Weighted cluster bounds for the Hubbard model on a chain with triangles, four-rings and three sites per cell at n = 1

Spin-½ electrons move on an infinite one-dimensional lattice with sites A, B and C in each cell. Each cell's bonds, with the far end's cell offset in brackets, are of three types:
  α: A–B
  β: A–C, B–C
  γ: A–A(1), B–B(1)
Coordination numbers are 4 for A and B, and 2 for C.

  H = −Σ_bonds t T_ij + Σ_sites U d_i,

with T_ij = Σ_σ (c†_iσ c_jσ + h.c.), n_i = n_i↑ + n_i↓ and d_i = n_i↑ n_i↓. Here t = 1 and U = 5. There is n = 1 electron per site, and e is the ground-state energy per site. How well do clusters of 2 to 8 sites, and stars, bound e from below?

Bounds are rounded outwards (lower ones down, upper ones up), and levels are rounded down unless marked “about”. Unless stated otherwise, gaps and percentages come from the printed numbers.

Single bonds. Sharing each site's terms equally among its bonds writes H − μ Σ n_i, with μ = 2, as a sum of two-site operators h.
  α, 1 per cell (1 = A, 2 = B): h = −T_12 + 1.25(d_1 + d_2) − 0.5(n_1 + n_2). With N = 0 to 4 electrons the lowest levels are 0, −1.5, −0.375 − 0.125√281 ≥ −2.4704, −1.25 and 0.5.
  β, 2 per cell (1 = A, 2 = C): h = −T_12 + 1.25 d_1 + 2.5 d_2 − 0.5 n_1 − n_2. The levels are 0, −0.75 − 0.25√17 ≥ −1.7808, −2.7728, −0.375 − 0.125√73 ≥ −1.4431 and 0.75.
  γ, 2 per cell (1 = A, 2 = A): the same h as α.
A cell has ⟨Σ n_i⟩ = 3, so e ≥ [−2.4704 + 2 × (−2.7728) + 2 × (−2.4704) + 2 × 3]/3 ≥ −2.3190.

Stars. Give each site its own terms, with μ = 2.5, and half of each of its bonds. Its neighbours then enter through a single orbital 2, with hopping ½√(Σt²).
  A and B: Σt² = 4 × 1², so h = −T_12 + 5 d_1 − 2.5 n_1, with lowest levels 0, −1.25 − 0.25√41 ≥ −2.8508, −1.25 − 0.25√89 ≥ −3.6085, −1.25 − 0.25√41 ≥ −2.8508 and 0 for N = 0 to 4.
  C: Σt² = 2 × 1², so h = −√0.5 T_12 + 5 d_1 − 2.5 n_1, with lowest levels 0, −1.25 − 0.25√33 ≥ −2.6862, −1.25 − 0.25√57 ≥ −3.1375, −1.25 − 0.25√33 ≥ −2.6862 and 0 for N = 0 to 4.
So e ≥ [2 × (−3.6085) − 3.1375 + 2.5 × 3]/3 = −0.9515.

Upper bounds come from trial states. Uncorrelated sites, filled at random so as to minimize just the on-site terms, have energy 0. A Hartree–Fock state in a doubled cell (local spins up to 0.44, hardly any net spin) gives e ≤ −0.5175. Matrix-product states of bond dimension 16, 40 and 100 give e ≤ −0.5950, −0.6132 and −0.6179. A gap is the distance from a lower bound to −0.6179, relative to the energy 0.6179 gained over the uncorrelated sites.

Anderson's clusters. Averaging a ground state over the lattice's symmetries keeps its energy and gives equivalent terms equal means. The equivalent sites are A ~ B. So if a cluster operator h has the same total coefficient, for each type of term, as one cell of H − μ Σ n_i, then 3e − 3μ = ⟨h⟩, which is at least the lowest level λ of h over all sectors of particle number and Sᶻ. Each bound has its own best μ, and a cluster's means refer to a mixture of the lowest states of h with the right density. Several clusters (I, II, …) may share h, and then their λ add. In equal sharing, each of them counts once for every symmetric copy that it has per cell. The table gives the lower bound on e when each total is shared equally, and when the shares are optimized. Sites are named by position, so B1 is site B of cell 1.
row | sites | shape | bonds | largest sector | equal weights | optimized | gap | seconds
(a) | A0 B0 C0; A0 B0 A1 | triangle; path | 1α 2β; 1α 1γ | 9 | −1.5478 | −1.3599 | 120% | 0.1
(b) | A0 B0 C0; A0 C0 A1 | triangle; path | 1α 2β; 1β 1γ | 9 | −1.5427 | −1.4415 | 133% | 0.1
(c) | A0 B0 C0 A1 | triangle, one dangling site | 1α 2β 1γ | 36 | −1.2981 | −1.0643 | 72% | <0.1
(d) | A0 B0 C0 A1 B1 | triangle, 4-ring | 2α 2β 2γ | 100 | −0.9846 | −0.9629 | 56% | <0.1
(e) | A0 A1 B1 C1 A2 | triangle, two dangling sites | 1α 2β 2γ | 100 | −1.0145 | −0.8065 | 31% | 0.2
(f) | A0 B0 C0 A1 B1 C1 | two triangles, 4-ring | 2α 4β 2γ | 400 | −0.9440 | −0.9440 | 53% | 0.1
(g) | A0 B0 C0 A1 B1 C1 A2 | two triangles, 4-ring, one dangling site | 2α 4β 3γ | 1225 | −0.8462 | −0.7653 | 24% | 2
(h) | A0 B0 A1 B1 C1 A2 B2 | triangle, two 4-rings | 3α 2β 4γ | 1225 | −0.8749 | −0.7480 | 21% | 0.8
(i) | A0 B0 C0 A1 B1 C1 A2 B2 | two triangles, two 4-rings | 3α 4β 4γ | 4900 | −0.8376 | −0.7265 | 18% | 7
Optimized, (e) with 5 sites beats every equal-weight row. At equal size, optimized (e) beats (d) despite having fewer bonds.

Number the sites as listed, from 1. Row (a) has bonds α 12, β 13 23 in I and α 12, γ 13 in II. Its optimized weights, at μ = 3.5, round to
  h on I = −0.68 T_12 − 2(T_13 + T_23)/2 + 1.31(d_1 + d_2)/2 + 5 d_3 − 1.74(n_1 + n_2)/2 − 3.5 n_3.
  h on II = −0.32 T_12 − 2 T_13 + 5.61 d_1 + 3.08 d_3 − 3.28 n_1 + 0.01 n_2 − 1.99 n_3.
With 0, 1, 2, … electrons the lowest levels are about 0.00, −4.24, −6.857, −6.905, −6.79, −6.33, −4.17 on I; 0.00, −4.75, −7.681, −7.679, −7.675, −5.65, −1.83 on II. The proved minima give e ≥ [−6.9046 − 7.6813 + 3.5 × 3]/3 ≥ −1.3620. A separate certificate, not shown, has less rounded coefficients, and its own minima over all particle numbers give −1.3599.

Row (d) has bonds α 12 45, β 13 23, γ 14 25. Its optimized weights, at μ = 2.48, round to
  h = −0.58 T_12 − 0.42 T_45 − 2(T_13 + T_23)/2 − 2(T_14 + T_25)/2 + 9.16(d_1 + d_2)/2 + 0.84(d_4 + d_5)/2 + 5 d_3 − 4.67(n_1 + n_2)/2 − 0.29(n_4 + n_5)/2 − 2.48 n_3.
The levels are about 0.00, −4.29, −7.75, −9.17, −9.98, −10.329, −10.324, −8.85, −6.77, −3.55, 0.12. The proved minimum gives e ≥ [−10.3288 + 2.48 × 3]/3 ≥ −0.9630. A separate certificate with less rounded coefficients gives −0.9629.

Row (e) has bonds α 23, β 24 34, γ 12 25. Its optimized weights, at μ = 2.74, round to
  h = −T_23 − 1.5 T_24 − 0.5 T_34 − 2(T_12 + T_25)/2 + 1.12(d_1 + d_5)/2 + 8.18 d_2 + 0.7 d_3 + 5 d_4 − 0.39(n_1 + n_5)/2 − 4.35 n_2 − 0.74 n_3 − 2.74 n_4.
The levels are about 0.00, −5.77, −9.39, −10.09, −10.606, −10.640, −10.638, −10.35, −9.44, −6.58, −1.44. The proved minimum gives e ≥ [−10.6399 + 2.74 × 3]/3 ≥ −0.8067. A separate certificate with less rounded coefficients gives −0.8065.

Row (h) has bonds α 12 34 67, β 35 45, γ 13 24 36 47. In its certificate, at μ = 2.87, h is the sum over rows of the coefficient times the average of the operators.
operators | equal share | mean at equal shares (uncertified) | optimized coefficient, rounded
T_ij on α bonds, total −1:
  T_12, T_67 | 2/3 | 0.70 | −0.11
  T_34 | 1/3 | 0.09 | −0.89
d_i on A and B, total 10:
  d_1, d_2, d_6, d_7 | 2/3 | 0.10 | 1.38
  d_3, d_4 | 1/3 | 0.15 | 8.62
n_i on A and B, total −5.74:
  n_1, n_2, n_6, n_7 | 2/3 | 1.01 | −0.78
  n_3, n_4 | 1/3 | 0.99 | −4.96
The terms that leave no choice add −2(T_35 + T_45)/2 − 2(T_13 + T_24 + T_36 + T_47)/4 + 5 d_5 − 2.87 n_5.
The levels are about 0.00, −4.62, −8.33, −9.54, −10.11, −10.55, −10.75, −10.854, −10.852, −10.74, −10.57, −9.71, −8.25, −5.34, −2.22. The proved minimum gives e ≥ [−10.8539 + 2.87 × 3]/3 ≥ −0.7480. Equal weights let ⟨T_12⟩ exceed ⟨T_34⟩ by 0.61, and the optimum brings both to about 0.49.

Reweighting (h) gains 0.1269, or 49% of its gap at equal weights. By the unrounded bounds of separate runs, reweighting only T_ij gives 25% of that gain, only d_i gives 6% and only n_i gives under 1%. Reweighting all but T_ij gives 25%, all but d_i gives 28% and all but n_i gives 30%.

The gap 0.1301 of (h) splits among the terms of H by the difference of their uncertified means:
term | coefficient per site | mean in the bound | in the best trial state | part of the gap
T_ij on α bonds | −1/3 | 0.49282 | 0.13265 | 0.1201
T_ij on β bonds | −2/3 | 0.78520 | 0.88445 | −0.0662
T_ij on γ bonds | −2/3 | 0.94950 | 0.71182 | 0.1585
d_i on A and B | 10/3 | 0.13229 | 0.11592 | −0.0546
d_i on C | 5/3 | 0.07911 | 0.06242 | −0.0278
These approximate parts add up to 0.1300.

Result: −0.7265 ≤ e ≤ −0.6179, a gap of 18%. The lower bound comes from row (i), by a separate certificate that is not shown. The best mean-field energy found, −0.5175, is too high by 0.1004 to 0.2090.